Levels of a Cornell potential with a softened coupling for bottomonium, bounded by its classical partition function

In the continuum in three dimensions, H = −0.2∇² + V(r), in GeV and GeV⁻¹, for two quarks of mass 5, with V(r) = −0.6(1 − e^(−4r))/r + 0.16r. Bound the lowest level E for ℓ = 0, 1, 2, 3, 4, 7 and 10, from integrals of the Boltzmann factor e^(−tV). Errors, in brackets, are relative to the kinetic energy.

Bounds are rounded outwards (lower ones down, upper ones up). Errors come from the printed numbers, unless stated otherwise.

Dividing out r^ℓ makes each of these levels a ground state in D = 3 + 2ℓ dimensions. There the classical partition function is Z = cJ/(0.2t)^(D/2), with J = ∫r^(D−1) e^(−tV) dr and c = 2^(1−D)/Γ(D/2). Golden–Thompson gives e^(−tE) ≤ Z for every t (Symanzik's bound). One can instead bound the kinetic energy by the density's entropy (log-Sobolev), and then use Gibbs' variational principle. That raises the bound to E ≥ (D ln(e/2) − ln Z)/t, which is exact for an oscillator. For comparison, Hardy's inequality gives E ≥ min[V + 0.05(D − 2)²/r²]. From above, ψ = e^(−tV/2) has the energy ⟨V⟩ + 0.05t²⟨V′²⟩, where V′ = 0.6/r² + 0.16 + (−0.6/r² − 2.4/r)e^(−4r). Integrals are enclosed in interval arithmetic, and errors are measured from the middle of a validated node count's interval.

For ℓ = 0, D = 3, c = 1/(2√π) and −0.1557 < E < −0.1556, with a kinetic energy near 0.351.
- Hardy's inequality gives the minimum of V + 0.05/r², at r ≈ 0.36, so E ≥ −0.829 (192%).
- Symanzik, at t = 4.6: J ≈ 43.83 and ln Z ≈ 2.640, so E ≥ −0.574 (119%).
- Log-Sobolev, at t = 4.4: J ≈ 37.052, so tE is at least about 0.9206 − 2.5386, and E ≥ −0.368 (60%). Numerically, Gibbs' step causes 91% of the unrounded error.
- The trial state, at t = 3: ⟨V⟩ ≈ 0.4872 and ⟨V′²⟩ ≈ 0.625256, so E ≤ 0.769 (263%).

The log-Sobolev bound in the other sectors:
ℓ | c | t | J | ln Z | lower
1 | 1/(12√π) | 6.7 | 98.960 | 0.8058 | 0.108 (44%)
2 | 1/(120√π) | 9 | 336.40 | −1.5988 | 0.416 (24%)
3 | 1/(1680√π) | 11 | 1448.8 | −4.2685 | 0.639 (12%)
4 | 1/(30240√π) | 13.4 | 6205.4 | −7.5781 | 0.817 (5.8%)
7 | 1/(518918400√π) | 17.4 | 4069520 | −16.02036 | 1.2205 (1.7%)
10 | 1/(28158588057600√π) | 20 | 1.68395×10¹⁰ | −23.93663 | 1.5497 (1.0%)

The other two lower bounds, the trial state's upper bound, and the true level with its uncertified kinetic energy:
ℓ | Hardy | Symanzik | trial state | E between | ⟨T⟩
1 | 0.007 (75%) | −0.117 (113%) | 0.869 (188%) | 0.2533 and 0.2534 | 0.327
2 | 0.332 (49%) | 0.182 (94%) | 0.895 (119%) | 0.4975 and 0.4976 | 0.335
3 | 0.545 (38%) | 0.400 (79%) | 0.929 (68%) | 0.6827 and 0.6828 | 0.360
4 | 0.717 (31%) | 0.572 (69%) | 0.991 (39%) | 0.8396 and 0.8397 | 0.390
7 | 1.129 (21%) | 0.942 (59%) | 1.268 (8.0%) | 1.22893 and 1.22894 | 0.487
10 | 1.468 (15%) | 1.223 (57%) | 1.580 (4.2%) | 1.55572 and 1.55573 | 0.580

Hardy beats Symanzik for ℓ = 1, 2, 3, 4, 7 and 10, but never beats log-Sobolev here.